The anatomy of a DQG certificate for 2-azabutadiene (H₂CCHNCH₂) with its C1–C2–N–C3 dihedral at 90°, (8e, 8o)

The model geometry is C1, with these bond lengths in Å: C1–C2 1.33; C2–N 1.37; C3–N 1.25; C1–H1 1.07; C1–H2 1.08; C2–H3 1.08; C3–H4 1.08; C3–H5 1.09. Angles: N–C2–C1 125°, C3–N–C2 124°, H3–C2–C1 122°, H1–C1–C2 122°, H2–C1–C2 121°, H4–C3–N 118°, H5–C3–N 124°. Dihedrals: C3–N–C2–C1 52°, N–C2–C1–H1 172°, H2–C1–C2–N −4°, H4–C3–N–C2 −176°, H5–C3–N–C2 5°, H3–C2–C1–H1 0°. From there the two halves turn rigidly about C2–N, until the dihedral C1–C2–N–C3 is 90°. H is the Coulomb Hamiltonian of 8 electrons in the 8 natural orbitals of a singlet CASSCF/6-31G solution, with 11 inner orbitals kept full. This finite model is defined by its integrals in double precision, and its lower bounds say nothing about the continuum.

Orbitals (main atomic weights):
1: σ(C2–N); N 2p 32%, C2 2p 25%, C1 2p 13%
2: σ(C1–H1); H1 1s 32%, C1 2p 29%, N 2p 16%
3: π(C1–C2); C1 2p 52%, C2 2p 45%
4: π(C3–N); N 2p 52%, C3 2p 46%
5: π*(C3–N); C3 2p 42%, N 2p 36%
6: π*(C1–C2); C2 2p 39%, C1 2p 36%
7: σ*(C1–H1); H1 1s 41%, C1 2p 16%, C1 2s 12%
8: σ*(C2–N, C1–H1); C2 2p 26%, N 2p 18%, C2 2s 14%

The determinant Φ with occupations |22220000⟩ lies at −170.8223 hartree. E is H's lowest singlet eigenvalue, in millihartree (mEh) from there, and −E will be called the correlation energy. Which spin and symmetry blocks of the D, Q and G conditions carry the lower bound, and which squares hold its slack?

Energy bounds are rounded outwards (lower ones down, upper ones up). The gaps and percentages that follow come from the printed numbers, except the channels' shares in Φ and Ψ, which are rounded to add up to 100%.

⟨H⟩ is linear in the one- and two-electron density matrices (the moments), so its minimum under conditions that every state obeys is a lower bound, here certified in interval arithmetic. The minimizing moments are called the optimum. With annihilators a, occupations n = a†a and their total N, ⟨B†B⟩ ≥ 0 for any linear combination B of monomials aa (D), a†a† (Q) or a†a (G). The moments are spin-invariant, and obey the sum rules ⟨X(N − 8)⟩ = ⟨XS_z⟩ = 0 for X = 1 or a†a. So the 8 electrons form 10 singlet and 18 triplet pairs, as do the 8 holes. The singlet operators are P(p,q) = (a_p↑a_q↓ + a_q↑a_p↓)/√2, P(p,p) = a_p↑a_p↓ and C(p,q) = (a†_p↑a_q↑ + a†_p↓a_q↓)/√2, and the triplets are represented by R(p,q) = a_p↑a_q↑ and M(p,q) = a†_p↑a_q↓. Each condition thus splits into a singlet and a triplet channel, which are matrices with a row for each operator.

Full CI (1,764 singlet functions) gives a state Ψ with the leading weights |22220000⟩ 0.898, |22202000⟩ 0.024, |22020200⟩ 0.023, |22021100⟩ 0.013, |22201100⟩ 0.013, |11220011⟩ 0.0046 and occupations 1.983, 1.981, 1.913, 1.912, 0.089, 0.087, 0.019, 0.017. Ψ proves E ≤ −106.29 and is numerically exact, so a lower bound's gap to that is its own slack. DQG gives E ≥ −114.23 in 1.5 s, a gap of 7.94 mEh, or 7.5% of the correlation energy.

The multipliers found write H − L = Σ w B†B, with L the bound and w ≥ 0 in mEh, up to the sum rules and the spin average. So in Φ the squares add up to −L = 114.23 mEh. These are the largest, with the leading terms of each normalized B (all such details are uncertified).
block | terms of B that annihilate Φ | its other terms | w | ⟨B†B⟩ in Φ | product
G singlet | 0.60 C(4,5) − 0.30 C(4,6) − 0.30 C(5,5) + … | −0.39 C(4,4) + 0.21 C(1,1) + 0.17 C(2,2) + 0.13 C(5,4) − 0.07 C(6,4) + … | 694 | 0.025 | 17.4
G singlet | 0.64 C(2,7) + 0.44 C(1,8) − 0.39 C(2,8) + … | −0.12 C(3,3) + 0.07 C(6,3) + 0.07 C(7,2) + 0.06 C(1,1) + 0.05 C(2,2) + … | 863 | 0.016 | 13.8
G singlet | 0.52 C(1,8) + 0.45 C(1,7) + 0.45 C(2,8) + … | −0.13 C(4,4) + 0.11 C(1,1) + 0.08 C(3,3) − 0.06 C(2,2) + 0.06 C(6,3) + … | 1124 | 0.011 | 12.4
G singlet | 0.38 C(1,2) + 0.38 C(7,8) + 0.35 C(2,1) + … | 0.22 C(4,4) − 0.19 C(2,2) − 0.13 C(3,3) + 0.10 C(1,1) + 0.05 C(5,4) + … | 1613 | 0.0074 | 11.9
That is 49% of the sum.

In Ψ they add up to the gap, and the bound would be exact if every B annihilated Ψ. These are the largest there.
block | terms of B that annihilate Φ | its other terms | w | ⟨B†B⟩ in Ψ | product
G singlet | 0.47 C(3,6) + 0.30 C(4,5) + 0.30 C(3,5) + … | 0.29 C(3,3) − 0.22 C(1,1) − 0.14 C(2,2) + 0.11 C(6,3) + 0.08 C(5,4) + … | 306 | 0.0023 | 0.704
G singlet | 0.54 C(1,4) + 0.40 C(2,4) + 0.30 C(5,8) + … | 0.17 C(3,3) − 0.10 C(2,2) − 0.07 C(4,4) − 0.03 C(6,3) + … | 162 | 0.0040 | 0.648
G singlet | 0.41 C(2,3) − 0.36 C(1,6) − 0.35 C(6,7) + … | −0.07 C(3,3) + 0.06 C(2,2) + 0.04 C(4,4) − 0.03 C(1,1) + 0.03 C(6,3) + … | 160 | 0.0037 | 0.592
G singlet | 0.38 C(1,2) + 0.38 C(7,8) + 0.35 C(2,1) + … | 0.22 C(4,4) − 0.19 C(2,2) − 0.13 C(3,3) + 0.10 C(1,1) + 0.05 C(5,4) + … | 1613 | 0.00031 | 0.500
That is 31% of the sum.

Each channel's share of those two sums, over all its squares before rounding, and the bound without it:
channel | rows | in Φ | in Ψ | E ≥ without it | factor on the gap
D singlet | 36 | 7% | 5% | −117.22 | ×1.38
D triplet | 28 | < 1% | 8% | −114.45 | ×1.03
Q singlet | 36 | 7% | 4% | −116.96 | ×1.34
Q triplet | 28 | < 1% | 1% | −114.24 | ×1.00
G singlet | 64 | 61% | 62% | −599 | ×62.1
G triplet | 64 | 25% | 20% | −124.89 | ×2.34

Without the G singlet, the optimum violates G, for example on orbitals 1 [σ(C2–N)], 2 [σ(C1–H1)], 7 [σ*(C1–H1)] and 8 [σ*(C2–N, C1–H1)]. Take B₁ = a†₂↑a₁↑ and B₂ = a†₇↑a₈↑.
rounded mean of | Ψ | optimum
B₁†B₁ = n₁↑(1−n₂↑) = n₁↑ − n₁↑n₂↑ | 0.010 | 0.162
B₂†B₂ = (1−n₇↑)n₈↑ = n₈↑ − n₇↑n₈↑ | 0.008 | 0.033
B₁†B₂ = a†₁↑a₂↑a†₇↑a₈↑ = a†₁↑a†₇↑a₈↑a₂↑ | −0.004 | −0.256
In the last column the cross term's size exceeds the Cauchy–Schwarz limit √(0.162×0.033) = 0.073. For B = B₁ + B₂, ⟨B†B⟩ = 0.162 + 0.033 − 2×0.256 = −0.317, against 0.010 in Ψ.

Without the G triplet, the optimum violates G, for example on orbitals 1 [σ(C2–N)] and 2 [σ(C1–H1)]. Take B₁ = a†₂↑a₁↓ and B₂ = a†₁↑a₂↓.
rounded mean of | Ψ | optimum
B₁†B₁ = n₁↓(1−n₂↑) = n₁↓ − n₁↓n₂↑ | 0.0065 | 0.0027
B₂†B₂ = (1−n₁↑)n₂↓ = n₂↓ − n₁↑n₂↓ | 0.0054 | 0.0017
B₁†B₂ = a†₁↓a₂↑a†₁↑a₂↓ = −a†₁↑a†₁↓a₂↓a₂↑ | −0.0033 | −0.0051
In the last column the cross term's size exceeds the Cauchy–Schwarz limit √(0.0027×0.0017) = 0.0021. For B = B₁ + B₂, ⟨B†B⟩ = 0.0027 + 0.0017 − 2×0.0051 = −0.0058, against 0.0053 in Ψ.

Without the D singlet, the optimum violates D, for example on orbitals 4 [π(C3–N)] and 5 [π*(C3–N)]. Take B₁ = a₄↓a₄↑ and B₂ = a₅↓a₅↑.
rounded mean of | Ψ | optimum
B₁†B₁ = n₄↑n₄↓ | 0.953 | 0.952
B₂†B₂ = n₅↑n₅↓ | 0.029 | 0.019
B₁†B₂ = a†₄↑a†₄↓a₅↓a₅↑ | −0.155 | −0.155
In the last column the cross term's size exceeds the Cauchy–Schwarz limit √(0.952×0.019) = 0.134. For B = B₁ + 5B₂, ⟨B†B⟩ = 0.952 + 25×0.019 − 10×0.155 = −0.123, against 0.128 in Ψ.

Without the Q singlet, the optimum violates Q, for example on orbitals 3 [π(C1–C2)], 4 [π(C3–N)] and 5 [π*(C3–N)]. Take B₁ = a†₅↑a†₅↓, B₂ = a†₃↑a†₃↓ and B₃ = a†₄↑a†₄↓.
rounded mean of | Ψ | optimum
B₁†B₁ = (1−n₅↑)(1−n₅↓) = 1 − n₅↑ − n₅↓ + n₅↑n₅↓ | 0.9400 | 0.9392
B₂†B₂ = (1−n₃↑)(1−n₃↓) = 1 − n₃↑ − n₃↓ + n₃↑n₃↓ | 0.0408 | 0.0426
B₃†B₃ = (1−n₄↑)(1−n₄↓) = 1 − n₄↑ − n₄↓ + n₄↑n₄↓ | 0.0415 | 0.0421
B₁†B₂ = a₅↓a₅↑a†₃↑a†₃↓ = a†₃↑a†₃↓a₅↓a₅↑ | −0.0473 | −0.0451
B₁†B₃ = a₅↓a₅↑a†₄↑a†₄↓ = a†₄↑a†₄↓a₅↓a₅↑ | −0.1551 | −0.1541
B₂†B₃ = a₃↓a₃↑a†₄↑a†₄↓ = a†₄↑a†₄↓a₃↓a₃↑ | 0.0011 | −0.0226
For B = B₁ + 3B₂ + 5B₃, the last column gives ⟨B†B⟩ = 0.9392 + 9×0.0426 + 25×0.0421 − 6×0.0451 − 10×0.1541 − 30×0.0226 = −0.1145, against 0.5429 in Ψ.